Bose–Bose mixture on the honeycomb lattice at filling 1/2 + 1/4

Each site of the infinite honeycomb lattice holds any number of bosons a and b, with n = n_a + n_b. A site has 3 neighbours.
H = −Σ_⟨ij⟩ K_ij + Σ u_i, with K_ij = a_i†a_j + b_i†b_j + h.c. and u = (5/2)n_a(n_a − 1) + (5/2)n_b(n_b − 1) − (5/2)n_a n_b.
Bound e, the lowest energy per site at mean density ⟨n_a⟩ = 1/2 and ⟨n_b⟩ = 1/4.

Bounds and percentage ranges are rounded outwards (lower ends down, upper ends up). Gaps and other percentages come from the printed numbers.

Anderson's bound writes H as a sum of overlapping cluster Hamiltonians h, each at least its lowest level. A chemical potential handles the density: replacing u by v = u + 2.25n_a + 4.38n_b shifts e by 2.22. Each h conserves N = Σ n, so small N can be diagonalized (levels at or near the minimum are rounded down, to certified floors). For the tail of large N, h is bounded by a sum of one-site floors, since ±K_ij ≤ n_i + n_j, and minimizing over the composition gives u ≥ (5/8)n² − (5/2)n. Of the coefficients of n_a and n_b, the lower is used for n.
A bond has h = −K₁₂ + (1/3)(v₁ + v₂). On |a, b⟩, |ab, 0⟩ (symmetrized) it is [2.21, −2; −2, 413/300]. For N = 0…4 the lowest levels, with their (N_a, N_b), are 0, −0.2501 (1, 0), −0.2497 (1, 1), −0.25 (2, 1), 0.04 (2, 2), and none is below 0.431 from there to N = 10. For whole n the floor is (5/24)n² − (13/12)n ≥ n − 125/24 on each end, so h ≥ N − 125/12, which is at least 0.5833 from N = 11 on. So e ≥ −2.22 + 3/2 × (−0.2501) ≥ −2.596.

Trial states bound e from above. The best Gutzwiller product of one-site states that was found has probabilities P(0), P(1), … ≈ 0.455, 0.370, 0.146, 0.026, 0.003, <0.001, … with |⟨a⟩| = 0.67 and |⟨b⟩| = 0.48. From its unrounded amplitudes, on-site energy −0.144 and hopping −2.023 give, allowing 0.001 for rounding errors, e ≤ −2.166. Products of clusters of 2 sites, holding 1/3 of the bonds, give −2.183.

In the table, a cluster's bonds first have equal weights within a class, each with its share of its ends. Then each u, n_a, n_b and bond gets its own weight. The chemical potential is optimized for every entry. Sectors up to the listed N are certified one by one, on symmetric states, which hold the lowest level by Perron–Frobenius. Gaps from the reweighted bounds to −2.183 are relative to T = 2.02, the size of the hopping energy in the cluster product.
clusters | sites | N ≤ | states in the largest sector | e ≥ (equal) | e ≥ (reweighted) | gap | seconds
bonds | 2 | 18 | 50 | −2.595 | −2.595 | 20% | 0.6
pairs of adjacent bonds | 3 | 17 | 1250 | −2.459 | −2.457 | 14% | 5

For the pairs of adjacent bonds, leaving the weights of n or of u unoptimized gives −2.459 or −2.459. With all weights free, also making equivalent sites agree on every P(n) up to n = 4 adds nothing visible. At the reweighted optimum (−2.457) the 3-site cluster has N = 1, 2 and 3 with weights 0.25, 0.25 and 0.50, and P(n) ≈ 0.437, 0.390, 0.159, 0.014, <0.001, … on a site of degree 2, against 0.455, 0.370, 0.148, 0.025, 0.002, <0.001, … in the cluster product. Thus −2.457 ≤ e ≤ −2.183, and the Gutzwiller bound is too high by 0.84% to 15% of T.

With the hopping scaled by s, using reweighted bonds:
s | e ≥ | Gutzwiller e ≤
1/4 | −0.989 | −0.838
1/2 | −1.501 | −1.214
3/4 | −2.043 | −1.672
5/4 | −3.151 | −2.680
3/2 | −3.710 | −3.206
2 | −4.829 | −4.278
As e is concave in s, the true hopping energy at s = 1 is at least (−4.829 + 2.183)/1 = −2.646 and at most (−2.183 + 0.989)/0.75 = −1.592.